Effective mass along ∇x from the ground state's density, in a hexagonal lattice with plane group p31m

In the infinite continuum, H = −∇² + (∇²√ρ)/√ρ has ground state √ρ, where

ρ = 1 − 0.1 C₁ + 0.1 C₂ − 0.2 C₃
C₁ = cos x + cos y + cos(x − y)
C₂ = sin(2x − y) − sin(x − 2y) − sin(x + y)
C₃ = cos 2x + cos 2y + cos(2x − 2y)

The coordinates are the phases of the reciprocal basis vectors, in which ∇² = ∂x² + ∂x∂y + ∂y². For small k along ∇x the lowest band is φ|k|². Bound φ = m/m*, which is also a mean-field condensate's superfluid fraction at this density.

Bounds are rounded outwards (lower ones down, upper ones up). Percentages come from the printed numbers.

For periodic u, the state √ρ exp(iκ(x + u)) has energy κ²J, where J = ⟨ρ|∇(x + u)|²⟩ is a mean over the cell. The best u is exact to order κ², so φ = min J. Subdividing the cell proves 0.09 ≤ ρ ≤ 1.46, so φ ≥ 0.09. By Cauchy–Schwarz, any conserved current also gives a lower bound. A uniform one gives φ ≥ 1/⟨1/ρ⟩ ≥ 0.84. At fixed x, ρ averages to 1 − 0.1 cos x − 0.2 cos 2x, so the best u(x) gives the harmonic mean of that, φ ≤ 0.973.

Any u has a residual r = ∇·ρ∇(x + u), and correcting it would lower J by exactly ⟨r (−∇·ρ∇)⁻¹ r⟩. Replacing ρ there by its extremes puts the minimum between J − R/0.09 and J − R/1.46, where R = ⟨r (−∇²)⁻¹ r⟩. These 22 waves are needed, with −∇²f = tf:

wave | t | mean square
f₁ = sin x | 1 | 1/2
f₂ = sin y + sin(x − y) | 1 | 1
f₃ = cos(2x − y) − cos(x + y) | 3 | 1
f₄ = sin 2x | 4 | 1/2
f₅ = sin 2y + sin(2x − 2y) | 4 | 1
f₆ = cos y − cos(x − y) | 1 | 1
f₇ = sin(2x − y) + sin(x + y) | 3 | 1
f₈ = cos 2y − cos(2x − 2y) | 4 | 1
f₉ = cos(3x − y) − cos(2x + y) | 7 | 1
f₁₀ = sin(3x − y) + sin(2x + y) | 7 | 1
f₁₁ = cos(3x − 2y) − cos(x + 2y) | 7 | 1
f₁₂ = sin(3x − 2y) + sin(x + 2y) | 7 | 1
f₁₃ = cos(2x − 3y) − cos(x − 3y) | 7 | 1
f₁₄ = sin(2x − 3y) − sin(x − 3y) | 7 | 1
f₁₅ = sin 3x | 9 | 1/2
f₁₆ = sin 3y + sin(3x − 3y) | 9 | 1
f₁₇ = sin(4x − 2y) + sin(2x + 2y) | 12 | 1
f₁₈ = cos(4x − y) − cos(3x + y) | 13 | 1
f₁₉ = cos(4x − 3y) − cos(x + 3y) | 13 | 1
f₂₀ = cos(3x − 4y) − cos(x − 4y) | 13 | 1
f₂₁ = sin 4x | 16 | 1/2
f₂₂ = sin 4y + sin(4x − 4y) | 16 | 1

∇x·∇C₁ = −f₁ − 0.5 f₂, ∇x·∇C₂ = 1.5 f₃ and ∇x·∇C₃ = −2 f₄ − f₅. So u = 0 has r = 0.1 f₁ + 0.05 f₂ + 0.15 f₃ + 0.4 f₄ + 0.2 f₅ and R = 0.1²×(1/2)/1 + 0.05²×1/1 + 0.15²×1/3 + 0.4²×(1/2)/4 + 0.2²×1/4 ≈ 0.04500, giving 0.500 ≤ φ ≤ 0.970, which gains nothing from below. Next vary u in f₁, f₃, f₄ and f₅.

−∇·(C₁∇f₁) = (1/4) f₂ + f₄ + (3/4) f₇
−∇·(C₂∇f₁) = (1/4) f₆ − (1/2) f₈ − (5/4) f₉
−∇·(C₃∇f₁) = (1/2) f₁ + f₁₂ + (3/2) f₁₅
−∇·(C₁∇f₃) = −(3/4) f₆ − (3/2) f₈ + (9/4) f₉ + (9/4) f₁₁
−∇·(C₂∇f₃) = (3/4) f₇ − (9/2) f₁₅ − (9/4) f₁₆ + 3 f₁₇
−∇·(C₃∇f₃) = −(3/2) f₉ + (3/2) f₁₃ + 3 f₁₈ + 3 f₁₉
−∇·(C₁∇f₄) = f₁ + (3/2) f₇ + (5/2) f₁₀ + 3 f₁₅
−∇·(C₂∇f₄) = (1/2) f₆ + 2 f₁₁ − (7/2) f₁₈
−∇·(C₃∇f₄) = f₅ + 3 f₁₇ + 4 f₂₁
−∇·(C₁∇f₅) = f₂ + (3/2) f₇ + (5/2) f₁₂ + (5/2) f₁₄ + 3 f₁₆
−∇·(C₂∇f₅) = (1/2) f₆ + 2 f₉ + 2 f₁₃ − (7/2) f₁₉ + (7/2) f₂₀
−∇·(C₃∇f₅) = 2 f₄ − f₅ + 3 f₁₇ + 4 f₂₂

With coefficients c₁, c₃, c₄ and c₅, J = 1 − 0.1 c₁ − 0.3 c₃ − 0.4 c₄ − 0.4 c₅ + 0.45 c₁² − 0.1 c₁c₄ + 3 c₃² + 2 c₄² − 0.4 c₄c₅ + 4.2 c₅². Near its minimum, u = 0.12 f₁ + 0.05 f₃ + 0.11 f₄ + 0.05 f₅ has J ≈ 0.9542 and
r = 0.003 f₁ + 0.058 f₂ − 0.008 f₄ + 0.012 f₅ − 0.01475 f₆ + 0.02925 f₇ − 0.0015 f₈ + 0.00125 f₉ + 0.0275 f₁₀ − 0.01075 f₁₁ + 0.0365 f₁₂ + 0.005 f₁₃ + 0.0125 f₁₄ + 0.0915 f₁₅ + 0.02625 f₁₆ + 0.081 f₁₇ + 0.0685 f₁₈ + 0.0475 f₁₉ − 0.0175 f₂₀ + 0.088 f₂₁ + 0.04 f₂₂.
Then R ≈ 0.006245 (its largest parts being 54% from f₂, 8.8% from f₁₇ and 7.4% from f₁₅), so 0.884 ≤ φ ≤ 0.950. The best u has the symmetry of ∇x·∇ρ, and all such waves up to a cutoff give:

symmetrized waves in u | J ≤ | φ ≥ | φ ≤ | width/(1 − φ) | time
8 with t ≤ 4 | 0.950 | 0.918 | 0.948 | 55% | 4 ms
19 with t ≤ 12 | 0.948 | 0.931 | 0.947 | 29% | 0.9 ms
43 with t ≤ 25 | 0.9456 | 0.9434 | 0.9454 | 3.6% | 0.9 ms
95 with t ≤ 52 | 0.94518 | 0.94497 | 0.94517 | 0.36% | 2 ms
210 with t ≤ 117 | 0.945135 | 0.945123 | 0.945134 | 0.020% | 8 ms
415 with t ≤ 229 | 0.94513180 | 0.94513145 | 0.94513178 | 0.00060% | 24 ms

So 1.05805351 ≤ m*/m ≤ 1.05805389. Second order in ρ − 1 gives 1 − 0.04500, which is provably too high, by about 18% of 1 − φ.

Changing the modulation gives:

ρ | second order | certified φ
1 − 0.05 C₁ + 0.05 C₂ − 0.1 C₃ | 0.9888 | [0.9880, 0.9881]
1 + 0.05 C₁ − 0.05 C₂ + 0.1 C₃ | 0.9888 | [0.9890, 0.9891]
1 + 0.1 C₂ − 0.2 C₃ | 0.9625 | [0.9587, 0.9588]
1 − 0.1 C₁ − 0.2 C₃ | 0.9625 | [0.9535, 0.9536]
1 − 0.1 C₁ + 0.1 C₂ | 0.9850 | [0.9844, 0.9845]